Two-sided bounds on the three lowest Pᵉ levels of charges −1, −2, +6 with masses 6, 1, ∞

Particles 1, 2 and 3 have charges −1, −2, +6 and masses 6, 1, ∞, and move in continuous space. With ħ = 1,
H = p₁²/12 + p₂²/2 − 6/r₁ − 12/r₂ + 2/r₁₂,
where r₁ and r₂ are measured from particle 3.
The Pᵉ sector has L = 1 and even parity. It has no s orbitals, so its continuum starts at E∞ = −27, the 2p energy of the pair (1, 3). Enclose its lowest levels E₁ ≤ E₂ ≤ E₃, relative to the binding energies Bₖ = E∞ − Eₖ.

Bounds and the final ranges are rounded outwards (lower ends down, upper ends up). Gaps, shortfalls and percentages in the text come from the printed numbers, unless stated otherwise.

Dropping the repulsion. Removing the positive term 2/r₁₂ lowers every level and leaves the hydrogenic energies −108/n₁² − 72/n₂², of which those with both particles above 2p lie in the continuum. So E₁ ≥ −45.000 (2p2p), E₂ ≥ −35.000 (2p3p), E₃ ≥ −31.500 (2p4p) and E₄ ≥ −30.000 (3p2p). Particle 1's orbital is named first, and the two are coupled to L = 1. The radial functions begin 2p ∝ r₁ exp(−18r₁), 3p ∝ r₁(1 − 6r₁) exp(−12r₁), 2p ∝ r₂ exp(−6r₂), 3p ∝ r₂(1 − 2r₂) exp(−4r₂) and 4p ∝ r₂(1 − 3r₂ + 1.8r₂²) exp(−3r₂).

Bazley's projection. Part of the repulsion can be put back: summed over the lowest j of these states, Cauchy–Schwarz gives 1/r₁₂ ≥ Σ |m⟩(D⁻¹)ₘₙ⟨n| with Dₘₙ = ⟨m|r₁₂|n⟩. For 2p2p, 2p3p, 2p4p and 3p2p,
D ≈ [0.443, −0.141, −0.0583, −0.0203; −0.141, 1.05, −0.310, −0.00425; −0.0583, −0.310, 1.92, −0.00231; −0.0203, −0.00425, −0.00231, 0.552],
2D⁻¹ ≈ [4.79, 0.721, 0.262, 0.183; 0.721, 2.11, 0.362, 0.0443; 0.262, 0.362, 1.11, 0.0171; 0.183, 0.0443, 0.0171, 3.63],
whose diagonal keeps 87%, 83%, 77% and 85% of their mean repulsions 5.50, 2.53, 1.44 and 4.25. Adding such a matrix, unrounded, to the j energies and diagonalizing gives the bounds below, for some of the j tried. States left out keep their energies, and are named in brackets where they set a bound.
j | up to | E₁ ≥ | E₂ ≥ | E₃ ≥ | E₄ ≥
1 | 2p2p | −40.484 | −35.000 (2p3p) | −31.500 (2p4p) | −30.000 (3p2p)
2 | 2p3p | −40.337 | −32.962 | −31.500 (2p4p) | −30.000 (3p2p)
3 | 2p4p | −40.295 | −32.889 | −30.331 | −30.000 (3p2p)
4 | 3p2p | −40.289 | −32.888 | −30.331 | −29.880 (2p5p)
5 | 2p5p | −40.271 | −32.865 | −30.297 | −29.111
13 | 2p13p | −40.243 | −32.835 | −30.266 | −29.083

Temple and Lehmann. Take the bound on E₄, rounded down, as ρ = −29.09. No level lies between E₃ and ρ, so (H − E₃)(H + 29.09) ≥ 0. Any ψ with ⟨H⟩ < −29.09 and variance σ² then gives E₃ ≥ ⟨H⟩ − σ²/(−29.09 − ⟨H⟩). Temple's bound uses the third Rayleigh–Ritz function, and Lehmann's the function that maximizes the right-hand side, among
ψ = AP(Ω) exp(−18r₁ − 3.2r₂) + AP(Ω − 1) exp(−21r₁ − 21r₂),
where wⱼ = xⱼ + iyⱼ, A = w₁z₂ − z₁w₂, and each P(n) is any polynomial of degree n in r₁, r₂, r₁₂ (absent for n < 0). For φ = A exp(−18r₁ − 3.2r₂), with θᵢ the angle at particle i,
Hφ/φ ≈ −32.12 − 5.6/r₂ + 2/r₁₂,
[H, r₁₂]φ/φ ≈ −7/(3r₁₂) + 3 cos θ₁ + 3.2 cos θ₂,
so a factor 1 + (6/7)r₁₂ cancels φ's pole at r₁₂ = 0. The table gives the Ritz upper bound, that function's variance, the two lower bounds, and the gap from Lehmann to Ritz.
Ω | terms | Ritz | σ² | Temple | Lehmann | gap/B₃ | seconds
1 | 5 | −16.8 | 285 | – | – | – | 0.01
2 | 14 | −29.613 | 20.07 | −68 | −32.7 | 0.97 | 0.03
3 | 30 | −30.120 | 2.56 | −32.7 | −30.27 | 0.047 | 0.05
4 | 55 | −30.1638 | 0.257 | −30.41 | −30.1724 | 0.0027 | 0.1
5 | 91 | −30.16666 | 0.0188 | −30.185 | −30.16751 | 2.7e-4 | 0.4
6 | 140 | −30.166803 | 8.80e-4 | −30.16763 | −30.166880 | 2.4e-5 | 1
7 | 204 | −30.16680819 | 6.01e-5 | −30.166865 | −30.1668161 | 2.5e-6 | 2
8 | 285 | −30.16680841 | 3.60e-6 | −30.1668118 | −30.16680919 | 2.5e-7 | 5
Up to Ω = 1 the Ritz value exceeds −29.09, so no lower bound is given. Interval arithmetic certifies −30.16680919 ≤ E₃ ≤ −30.16680841, and the upper bound gives the scale B₃ ≈ 3.167.

A certificate of 10 terms:
ψ = (1 − 2r₂ + 0.45r₁₂ − 0.54r₂² − 0.91r₂r₁₂ + 1.3r₂³ + 0.2r₂r₁₂²) A exp(−18r₁ − 3.2r₂) + (0.15 + 3.8r₁² + 21r₂r₁₂) A exp(−21r₁ − 21r₂)
has ⟨H⟩ ≈ −30.086 and σ² ≈ 0.205. Subtracting 0.205/0.996 gives E₃ ≥ −30.30, which is 0.042 B₃ short of the upper bound. Refitting without each term in turn, with unrounded coefficients, multiplies the shortfall by 9.7, 3.5, 1.8, 1.1, 1.6, 8.8, 1.3, 1.3, 1.1, 1.4. With so few terms the bound is still weaker than Bazley's −30.266.

Where the slack in E₃ is. By quadrature, each range of the larger distance holds these shares of the Ritz function's probability and variance:
max(r₁, r₂) | probability at Ω = 5 | σ² at Ω = 2 | σ² at Ω = 5
below 0.06 | < 0.1% | 8.3% | 32.1%
0.06 to 0.4 | 3.5% | 83.2% | 58.3%
0.4 to 2 | 25.0% | 6.3% | 6.9%
2 to 6 | 71.5% | 2.2% | 2.7%
above 6 | < 0.1% | < 0.1% | < 0.1%

Level 2. The lower bound on E₃, rounded down, now serves as ρ = −30.17, with
ψ = AP(Ω) exp(−18r₁ − 4.3r₂) + AP(Ω − 1) exp(−21r₁ − 21r₂). Its first term has Hφ/φ ≈ −36.245 − 3.4/r₂ + 2/r₁₂.
Ω | terms | Ritz | σ² | Temple | Lehmann | gap/B₂ | seconds
1 | 5 | −31.9 | 20.3 | −44 | −36.7 | 0.85 | 0.02
2 | 14 | −32.60 | 3.01 | −33.9 | −32.74 | 0.025 | 0.04
3 | 30 | −32.6537 | 0.224 | −32.744 | −32.6592 | 9.7e-4 | 0.09
4 | 55 | −32.655655 | 0.0128 | −32.6609 | −32.65609 | 7.7e-5 | 0.2
5 | 91 | −32.655725 | 4.51e-4 | −32.65591 | −32.655760 | 6.2e-6 | 0.4
6 | 140 | −32.6557273 | 3.62e-5 | −32.655742 | −32.6557314 | 7.2e-7 | 1
7 | 204 | −32.65572738 | 3.42e-6 | −32.6557288 | −32.65572804 | 1.2e-7 | 3
At Ω = 2, by the unrounded values, Lehmann gives up about 0.034 in ⟨H⟩ to cut σ² from 3.01 to 0.379. So −32.65572804 ≤ E₂ ≤ −32.65572738, and the upper bound gives the scale B₂ ≈ 5.656.

A certificate of 9 terms:
ψ = (1 − 1.5r₂ + 0.42r₁₂ − 1.1r₁r₂ + 1.1r₁r₁₂ − 0.29r₁₂² − 1.3r₂³ + 1.8r₁r₂² − 1.8r₁r₂r₁₂) A exp(−18r₁ − 4.3r₂)
has ⟨H⟩ ≈ −32.6489 and σ² ≈ 0.0832. Subtracting 0.0832/2.4789 gives E₂ ≥ −32.683, which is 0.0048 B₂ short of the upper bound. Refitted without each term in turn, the shortfall grows by factors of 83, 16, 2.4, 1.3, 1.3, 1.9, 33, 1.3, 1.3.

Uncertified moments of three trial functions for E₂, where a cusp is the mean logarithmic slope of ψ/A at contact:
function | Ritz, Ω = 2 | Lehmann, Ω = 2 | Ritz, Ω = 7
⟨r₁⟩ | 0.1396 | 0.1395 | 0.1395
⟨r₂⟩ | 1.148 | 1.096 | 1.227
⟨r₁₂⟩ | 1.161 | 1.109 | 1.238
⟨1/r₁₂⟩ | 1.139 | 1.226 | 1.081
cusp in r₁ (Kato's value: −18) | −17.92 | −17.97 | −18.00
cusp in r₂ (Kato's value: −6) | 5.221 | −5.681 | −5.993
cusp in r₁₂ (Kato's value: 6/7) | 0.807 | 0.667 | 0.855

Level 1. The lower bound on E₂, rounded down, now serves as ρ = −32.66, with
ψ = AP(Ω) exp(−18r₁ − 7r₂) + AP(Ω − 1) exp(−30r₁ − 30r₂). Its first term has Hφ/φ ≈ −51.5 + 2/r₂ + 2/r₁₂.
Ω | terms | Ritz | σ² | Temple | Lehmann | gap/B₁ | seconds
0 | 1 | −38.2 | 46.5 | −46.6 | −46.6 | 0.65 | 0.02
1 | 5 | −39.72 | 9.13 | −41.1 | −40.01 | 0.023 | 0.02
2 | 14 | −39.847 | 1.02 | −39.99 | −39.862 | 0.0012 | 0.04
3 | 30 | −39.85437 | 0.0740 | −39.865 | −39.85507 | 5.4e-5 | 0.09
4 | 55 | −39.854679 | 0.00316 | −39.85512 | −39.854727 | 3.7e-6 | 0.2
6 | 140 | −39.85468997 | 1.76e-5 | −39.8546925 | −39.85469084 | 6.8e-8 | 1
At Ω = 2, by the unrounded values, Lehmann gives up about 0.016 in ⟨H⟩ to cut σ² from 1.02 to 0.208. So −39.85469084 ≤ E₁ ≤ −39.85468997, and the upper bound gives the scale B₁ ≈ 12.85.

A certificate of 8 terms:
ψ = (1 + 1.1r₂ + 0.7r₁₂ + 1.7r₂² + 1.2r₁² + 1.7r₂³ − 3r₁r₂² + 2.6r₁r₂r₁₂) A exp(−18r₁ − 7r₂)
has ⟨H⟩ ≈ −39.85137 and σ² ≈ 0.0727. Subtracting 0.0727/7.19137 gives E₁ ≥ −39.8615, which is 5.3e-4 B₁ short of the upper bound. Refitted without each term in turn, the shortfall grows by factors of 250, 16, 21, 2.8, 1.7, 1.9, 1.6, 1.5.

Lehmann's bound on E₁ at Ω = 4, with other proved values of ρ, each rounded down, and its shortfall from the upper bound −39.85468997:
level that ρ bounds, and how | ρ | E₁ ≥ | shortfall/B₁
E₂, no repulsion | −35 | −39.854772 | 6.4e-6
E₂, Bazley, j = 13 | −32.84 | −39.854732 | 3.3e-6
E₂, as above | −32.66 | −39.854727 | 2.9e-6

Bazley's slack. At j = 13, with an eigenvector of about 0.994 2p2p − 0.10 2p3p − 0.030 2p4p − 0.015 2p5p + …, the bound E₁ ≥ −40.243 falls short of the best upper bound by 0.030 B₁. By the unrounded bounds, adding the single state 3p3p recovers 0.20% of the shortfall, 3d3d 2.4%, 3p4p 0.027%, 3d4d 0.38%, 4p3p 0.012% and 4d3d 0.44%. These gains needn't add, and these states together recover 4.2%.

What follows. Far out, particle 2 feels −10/r, so B = 50/ν² defines an effective quantum number ν. The last 3 columns show how far each lower bound falls short of the best upper one, divided by that level's scale.
k | Bₖ | ν | no repulsion | Bazley | Lehmann
1 | 12.85468997 to 12.85469084 | 1.972 to 1.973 | 0.40 | 0.030 | 6.8e-8
2 | 5.65572738 to 5.65572804 | 2.973 to 2.974 | 0.41 | 0.032 | 1.2e-7
3 | 3.16680841 to 3.16680919 | 3.973 to 3.974 | 0.42 | 0.031 | 2.5e-7